A Delsarte–Yudin test of an extended cyclic code of length 14 and dimension 4 over GF(3) as a ground state of 1/r⁴ on S²⁷

N = 81 classical particles lie on the unit sphere in ℝ²⁸, and r is the chord between two. The energy E sums 1/r⁴ over all 3240 pairs, and E₀ is its minimum. The candidate is the sequences of length 13 over GF(3) that obey the linear recurrence with characteristic polynomial z⁴ + z³ + 1, each followed by its sum, with each symbol replaced by a vertex of an equilateral triangle centred at 0 and the whole vector normalized.

Bounds are rounded outwards (lower ones down, upper ones up). Unlike other decimals, differences from a bound (also as percentages) use its printed value.

Words that differ in w places have the inner product 1 − (3/28)w. The code is linear, and listing it gives each word's partners as 26 at w = 8, 26 at w = 9, 26 at w = 11, 2 at w = 14.

With t = x·y = 1 − r²/2, a pair has f(t) = 1/(2 − 2t)². The zonal polynomials of S²⁷ are P₁ = t, P₂ = (28t² − 1)/27, P₃ = (10t³ − t)/9, P₄ = (320t⁴ − 60t² + 1)/261, … Decimals are calculated from unrounded values, and then rounded.
t | partners n | f | P₂ | P₃ | P₄
−1/2 | 2 | 1/9 | 2/9 | −1/12 | 2/87
−5/28 | 26 | 196/1089 | −1/252 | 445/32928 | −941/417774
1/28 | 26 | 196/729 | −1/28 | −43/10976 | 17/4802
1/7 | 26 | 49/144 | −1/63 | −13/1029 | −73/208887
So E/N = ½ Σ n f = 10.3697. The candidate's structure factors S_k = 1 + Σ n P_k are S₁ = 0, S₂ = 0, S₃ = 1035/1372, S₄ = 1521/1421, so it's a 2-design. Any configuration's S_k are sums of squares, and for h = Σ c_k P_k,
2E/N = 81c₀ − h(1) + Σ n (f − h) + Σ_(k≥1) c_k S_k.
A bound needs h ≤ f and c₁, c₂, … ≥ 0.

Interpolating f at its own −1/2, −1/2, −5/28, −5/28, 1/28, 1/28, 1/7, 1/7 gives Newton coefficients 1/9, 4/27, 224/1089, 78400/323433, 0.337404, 0.439114, 0.629391, 0.870898, and h = 0.282186 + 0.627088 P₁ + 1.01559 P₂ + 1.37948 P₃ + 1.57929 P₄ + 1.47019 P₅ + 1.00685 P₆ + 0.454491 P₇. It proves E₀/N ≥ 7.520, and misses the candidate by (c₃S₃ + c₄S₄ + c₅S₅ + c₆S₆ + c₇S₇)/2 ≈ 2.85.

In an ideal 3-design, the 80 partners would have Σt = −1, Σt² = 53/28, Σt³ = −1. Gauss quadrature puts them at the roots of 1456t² + 756t − 25, that is at −0.5504, 0.0312, with weights 6.01, 73.99. Let h touch f nearby. The divided differences of f at −1/2, −1/2, 0, 0 are
order 0: 1/9, 1/9, 1/4, 1/4
order 1: 4/27, 5/18, 1/2
order 2: 7/27, 4/9
order 3: 10/27
Newton's products expand as
t + 1/2 = 1/2 + P₁
(t + 1/2)² = 2/7 + P₁ + (27/28) P₂
(t + 1/2)²t = 1/28 + (7/20) P₁ + (27/28) P₂ + (9/10) P₃
So h = 103/378 + (29/54) P₁ + (17/28) P₂ + (1/3) P₃. The slack f − h = (1/27)(t + 1/2)²t²(13 − 10t)/(1 − t)² is nonnegative on [−1, 1). Hence E₀/N ≥ (81c₀ − h(1))/2 = (81 × 103/378 − 7/4)/2, and
10.160 ≤ E₀/N ≤ 10.370.

These bounds differ by 0.210, which is 22% of the 0.935 saved over random positions. Of the slack, 8.1% comes from t = −5/28, 1.1% from t = 1/28, 30.6% from t = 1/7 and 60.2% from S₃. The candidate is not a ground state: numerical descent reaches a verified E/N ≤ 10.234, which is below the candidate's E/N by 0.136, or 65% of the gap. So 10.160 ≤ E₀/N ≤ 10.234.

Lower degrees give 9.75 (degree 1, contacts at −0.013) and 10.04 (degree 2, contacts at −1, 0.011).